Certifying the spin gap of an acyclic C₁₂H₁₄ non-Kekulé diradical in the Hubbard model

The molecule is C₁₂H₁₄, with the SMILES [CH2]C([CH2])=C(C(=C)C=C)C(=C)C=C. Its 12 carbons, numbered in that order, have one π orbital each, and the 11 bonds are 1–2–3, 4–5–6, 7–8, 9–10, 11–12, 2–4, 4–9, 5–7 and 9–11. The Hamiltonian is H = −t Σ hᵢⱼ + U Σ nᵢ↑nᵢ↓, where hᵢⱼ = Σσ (c†ᵢσ cⱼσ + h.c.) hops along a bond. Here t = 1 and U = 1, so energies are in units of t.

For 12 π electrons in this finite lattice model, E(S) is the lowest energy with total spin S. Which spin lies lowest, and by how much?

Bounds are rounded outwards (lower ones down, upper ones up). Gaps and percentages come from the rounded numbers.

The Hückel levels are ±2.2725, ±1.6180, ±1.4924, ±0.7801, ±0.6180 and 0 (twice), so 12 free electrons leave an open shell, with two in the two orbitals at 0. That level is spanned by |1⟩ − |3⟩ and |1⟩ − |4⟩ + |6⟩ + |10⟩. Atoms 1, 3, 4, 6, 7, 10 and 11 form one sublattice, against five in the other, so Lieb's theorem gives S = 1, but not the size of the gap. The table has the first four of the seven possible spins.

S | multiplets | free electrons | E(S) ≤ (Lanczos vector)
0 | 226,512 | −13.56 | −10.938
1 | 382,239 | −13.56 | −11.040
2 | 196,625 | −12.33 | −10.034
3 | 44,044 | −10.77 | −8.851

The trial states suggest Δ = E(0) − E(1) ≈ 0.102, but a positive lower bound on Δ needs a lower bound on E(0) above −11.040. We minimize ⟨H⟩ over moments for which ⟨A†B⟩ is a positive semidefinite matrix, and verify the dual solution in interval arithmetic. The sector enters as ⟨A†Z⟩ = 0 for Z = Σnᵢ − 12 and the total Sᶻ − S and S⁺, which annihilate a multiplet's top state. Moments are averaged over particle–hole conjugation and the four permutations of the atoms that preserve H. Rung 0 draws A and B from 1, cᵢσ, nᵢ, nᵢ↑nᵢ↓, cᵢ↑cᵢ↓ and the spins Sᵢ, and each later rung adds a family, all together with adjoints, spin-rotated images and i ↔ j.

rung | added | moments | seconds | E(0) ≥ | E(1) ≥ | Δ ≥ | Δ ≤
0 | – | 151 and 265 | 0.3 | −13.563 | −13.563 | −2.523 | 2.625
1 | nᵢ↓cᵢ↑ on the 12 atoms | 194 and 356 | 0.3 | −11.345 | −11.178 | −0.305 | 0.240
2 | Sᶻᵢcⱼ↑ + S⁻ᵢcⱼ↓ on the 11 bonds | 329 and 651 | 1 | −11.146 | −11.094 | −0.106 | 0.156
3 | Sᶻᵢcₖ↑ + S⁻ᵢcₖ↓ on the 14 pairs i, k two bonds apart | 614 and 1264 | 3.6 | −11.074 | −11.069 | −0.034 | 0.131
4 | c†ⱼ↓cᵢ↑cᵢ↓ on the 11 bonds | 898 and 1869 | 7.4 | −11.072 | −11.067 | −0.032 | 0.129
5 | c†c and cc on all 66 pairs (the D, Q and G conditions) | 1829 and 4455 | 87 | −10.966 | −11.050 | 0.074 | 0.112

Rung 5 is the first to prove Δ > 0, and the last bracket is 37% as wide as the expected gap. For the other spins, rung 1 without the condition on S⁺ gives E(S) ≥ −10.281 for all S ≥ 2. So the ground state is a triplet, and these bounds put every other spin at least 0.074 higher. The differences of each rung's two lower bounds, −0.167, −0.052, −0.005, −0.005 and 0.084 from rung 1 on, are only estimates, and rungs 1, 2, 3 and 4 have the sign opposite to the trial states'.

Fixing Sᶻ = 0 alone could never prove this order, since the triplet has such a component too. At rung 4 the bound with no condition on the spin is −11.105, against −11.072 for S = 0.

Some uncertified moments at rung 5, beside the symmetry-averaged trial states', are:

moment | S = 0, optimum | S = 0, trial | S = 1, optimum | S = 1, trial
⟨Sᶻ₁⟩ | 0.000 | 0.000 | 0.311 | 0.311
⟨Sᶻ₂⟩ | 0.000 | 0.000 | −0.043 | −0.042
⟨Sᶻ₄⟩ | 0.000 | 0.000 | 0.159 | 0.161
⟨Sᶻ₅⟩ | 0.000 | 0.000 | −0.026 | −0.026
⟨Sᶻ₆⟩ | 0.000 | 0.000 | 0.167 | 0.166
⟨Sᶻ₇⟩ | 0.000 | 0.000 | 0.007 | 0.007
⟨Sᶻ₈⟩ | 0.000 | 0.000 | −0.017 | −0.017
⟨h₁₂⟩ | 1.285 | 1.304 | 1.225 | 1.227
⟨h₂₄⟩ | 0.708 | 0.678 | 0.867 | 0.865
⟨h₄₅⟩ | 1.023 | 1.028 | 0.959 | 0.958
⟨h₅₆⟩ | 1.383 | 1.392 | 1.458 | 1.464
⟨h₅₇⟩ | 0.803 | 0.796 | 0.798 | 0.794
⟨h₇₈⟩ | 1.769 | 1.778 | 1.775 | 1.780
electrons per orbital at −0.7801 | 1.956 | 1.964 | 1.964 | 1.967
electrons per orbital at −0.6180 | 1.948 | 1.955 | 1.954 | 1.958
electrons per orbital at 0.0000 | 1.000 | 1.000 | 1.000 | 1.000
electrons per orbital at 0.6180 | 0.052 | 0.045 | 0.046 | 0.042

For other values of U the first rungs give these lower bounds on Δ.

U | E(1) ≤ | E(0) ≤ | difference | rung 1 | rung 2 | rung 3 | rung 4
2 | −9.011 | −8.864 | 0.147 | −0.621 | −0.214 | −0.091 | −0.086
4 | −6.213 | −6.059 | 0.154 | −1.038 | −0.348 | −0.144 | −0.137
8 | −3.570 | −3.465 | 0.105 | −1.101 | −0.325 | −0.094 | −0.089
16 | −1.861 | −1.804 | 0.057 | −0.754 | −0.190 | −0.027 | −0.025